Anisotropic chiral two-photon Rabi model with a Kerr term: third level of a sector

A doublet (σz = ±1, σ₊ = σ₋† = |↑⟩⟨↓|) couples to untruncated oscillators a and b. In units of a's quantum,
H = a†a + b†b + 0.25σz + 0.1a†²a² + 0.2(a²σ₊ + a†²σ₋) + 0.1(b†²σ₊ + b²σ₋).
Enclose the third-lowest eigenvalue E among the states that H connects to |0,0,↓⟩ (no quanta in a, none in b).

Bounds are rounded outwards (lower ones down, upper ones up). Gaps and percentage errors come from the printed numbers.

a²σ₊ annihilates |0,0,↓⟩, and b†²σ₊ and a†²σ₋ alternately generate |0,0,↓⟩, |0,2,↑⟩, |2,2,↓⟩, |2,4,↑⟩, |4,4,↓⟩, …. In this chain d(n) = ⟨n|H|n⟩ and β(n) = ⟨n−1|H|n⟩², counting sites from 0.
|2j,2j,↓⟩: d(2j) = 2j + 2j − 0.25 + 0.1(2j)(2j−1) = 0.4j² + 3.8j − 0.25, β(2j) = 0.04(2j)(2j−1).
|2j,2j+2,↑⟩: d(2j+1) = 2j + (2j+2) + 0.25 + 0.1(2j)(2j−1) = 0.4j² + 3.8j + 2.25, β(2j+1) = 0.01(2j+2)(2j+1).
Thus d = −0.25, 2.25, 3.95, 6.45, 8.95, 11.45, 14.75, 17.25, … and β = 0, 0.02, 0.08, 0.12, 0.48, 0.3, 1.2, 0.56, ….

For any weight q > 0, a link can lower the energy by at most qψ(n)² + (β/q)ψ(n−1)², by a completed square. So H ≥ diag R, with R(n) = d(n) − q(n) − β(n+1)/q(n+1) and q(0) = 0. For the tail, q(2j) = 2j and q(2j+1) = 0.5(2j+2) give
R(2j) = 0.4j² + 3.8j − 0.25 − 2j − 0.02(2j+1) = 0.4j² + 1.76j − 0.27,
R(2j+1) = 0.4j² + 3.8j + 2.25 − 0.5(2j+2) − 0.04(2j+1) = 0.4j² + 2.72j + 1.21.
Beyond site 5, R(n) ≥ R(6) = 8.61 ≥ x = 3.947, so there the pivots of H − x, eliminated inwards by p(n) = d(n) − x − β(n+1)/p(n+1), are at least q(n). From q(6) = 6, rounding down:
p(5): 7.503 − 1.2/6 → 7.303
p(4): 5.003 − 0.3/7.303 → 4.961
p(3): 2.503 − 0.48/4.961 → 2.406
p(2): 0.003 − 0.12/2.406 → −0.047
p(1): −1.697 + 0.08/0.047 → 0.005
p(0): −4.197 − 0.02/0.005 → −8.197
With two negative pivots, Sylvester's law of inertia allows at most two levels below x, so E ≥ 3.947.

Cutting the chain after site 5 can only raise each level (Ritz). At x = 3.949, rounding up:
p(5): 7.501 → 7.501
p(4): 5.001 − 0.3/7.501 → 4.962
p(3): 2.501 − 0.48/4.962 → 2.405
p(2): 0.001 − 0.12/2.405 → −0.048
p(1): −1.699 + 0.08/0.048 → −0.032
p(0): −4.199 + 0.02/0.032 → −3.574
Three are negative, so E < 3.949.

Likewise, with more digits and enough sites to converge, for levels 1 to 4:
level | uncoupled | lower | upper
1 | −0.25 | −0.2581 | −0.2580
2 | 2.25 | 2.2113 | 2.2114
3 | 3.95 | 3.9473 | 3.9474
4 | 6.45 | 6.3147 | 6.3148
Levels 2 and 3 stay at least 1.73 apart.

Levels 2 to 4 have the mean spacing D ≈ 2.05. Each row is a separate certificate, whose pivots keep more digits than the worked ones.
last site kept | lower (pivots) | upper (chain cut there) | gap/D | time
2 | 3.937 | 3.996 | 0.029 | 3 ms
3 | 3.9469 | 3.9493 | 0.0012 | 4 ms
4 | 3.947362 | 3.947402 | 2.0e-5 | 5 ms
5 | 3.94738596 | 3.94738639 | 2.1e-7 | 4 ms
6 | 3.9473861496 | 3.9473861528 | 1.6e-9 | 3 ms

The uncertified eigenvector's largest weights are 95.3% on |2,2,↓⟩ and 2.7% on |0,2,↑⟩, with ⟨a†a⟩ ≈ 1.95, ⟨b†b⟩ ≈ 2.04 and ⟨σz⟩ ≈ −0.907. Second-order perturbation theory about site 2 gives 3.95 + 0.08/1.7 − 0.12/2.5 ≈ 3.94906, which is too high by 0.082% of D.